Ground state of 5 logarithmic charges on the real line beside 1 fixed charge

5 classical unit charges move on the real line, with the pair energy −ln|x − x′|. Each also has the energy U(x) = x²/2 − x − (1/2) ln|x|, from a displaced harmonic trap and a charge 1/2 fixed at 0. Find the lowest energy E₀, and how many charges lie on each side of 0.

Bounds, including the cost of any other n, are rounded outwards (lower ones down, upper ones up). Gaps come from the printed bounds.

With the order fixed, and the number n of charges left of 0, every term is convex, so the energy lies above its tangent plane and a stationary point is that sector's minimum. Following Stieltjes, let y = Π(x − x_i). The force on x_i from the other mobile charges is y″/(2y′), and must equal U′ = x − 1 − (1/2)/x. So xy″ + (−2x² + 2x + 1)y′ vanishes at all 5 zeros of y, and is a multiple of y. The leading power fixes the factor as −10x + λ, with λ still free.

Moving −10xy to the left leaves a tridiagonal eigenvalue problem for λ:
1 ↦ 10x
x ↦ 8x² + 2x + 1
x² ↦ 6x³ + 4x² + 4x
x³ ↦ 4x⁴ + 6x³ + 9x²
x⁴ ↦ 2x⁵ + 8x⁴ + 16x³
x⁵ ↦ 10x⁵ + 25x⁴
The leading minors of λ minus this matrix, by the three-term recursion, are
λ
λ² − 2λ − 10
λ³ − 6λ² − 34λ + 40
λ⁴ − 12λ³ − 52λ² + 352λ + 300
λ⁵ − 20λ⁴ − 20λ³ + 1152λ² − 340λ − 4960
λ⁶ − 30λ⁵ + 130λ⁴ + 1952λ³ − 9260λ² − 19160λ + 34600

The last has 6 real roots. Each gives a y with a different n, as isolating its zeros in interval arithmetic shows, so every sector is covered. Σx and E use the unrounded zeros.
λ | Σx | zeros | n | E, at least
−7.081 | 8.541 | 0.218, 0.848, 1.607, 2.446, 3.422 | 0 | −1.8422
−2.548 | 6.274 | −1.061, 0.503, 1.341, 2.237, 3.254 | 1 | −3.634731
1.257 | 4.372 | −1.369, −0.436, 1.051, 2.03, 3.096 | 2 | −3.4740
6.218 | 1.891 | −1.66, −0.796, −0.189, 1.682, 2.853 | 3 | −1.3365
12.46 | −1.23 | −1.942, −1.121, −0.506, −0.105, 2.444 | 4 | 3.3400
19.694 | −4.847 | −2.208, −1.415, −0.806, −0.349, −0.069 | 5 | 11.0849
Each sector attains its E, so −3.634731 ≤ E₀ ≤ −3.634730, with n = 1. Any other n costs at least 0.16 more. For n = 1, y ≈ x⁵ − 6.274x⁴ + 10.29x³ + 2.066x² − 13.27x + 5.209.

Cluster bounds, for comparison. Averaging over all subsets of m charges, E is 20/(m(m − 1)) times the mean energy of a subset in the weaker field tU, with t = (m − 1)/4. The same equation gives a subset's minimum. The last column is the gap per pair, relative to the unit coupling.
m | t | best positions | minimum | factor | lower bound | gap
2 | 1/4 | −0.829, 2.432 | −0.84520 | 10 | −8.452 | 48%
3 | 1/2 | −0.969, 1.177, 2.874 | −1.83048 | 10/3 | −6.102 | 25%
4 | 3/4 | −1.032, 0.719, 1.85, 3.105 | −2.79161 | 5/3 | −4.653 | 10%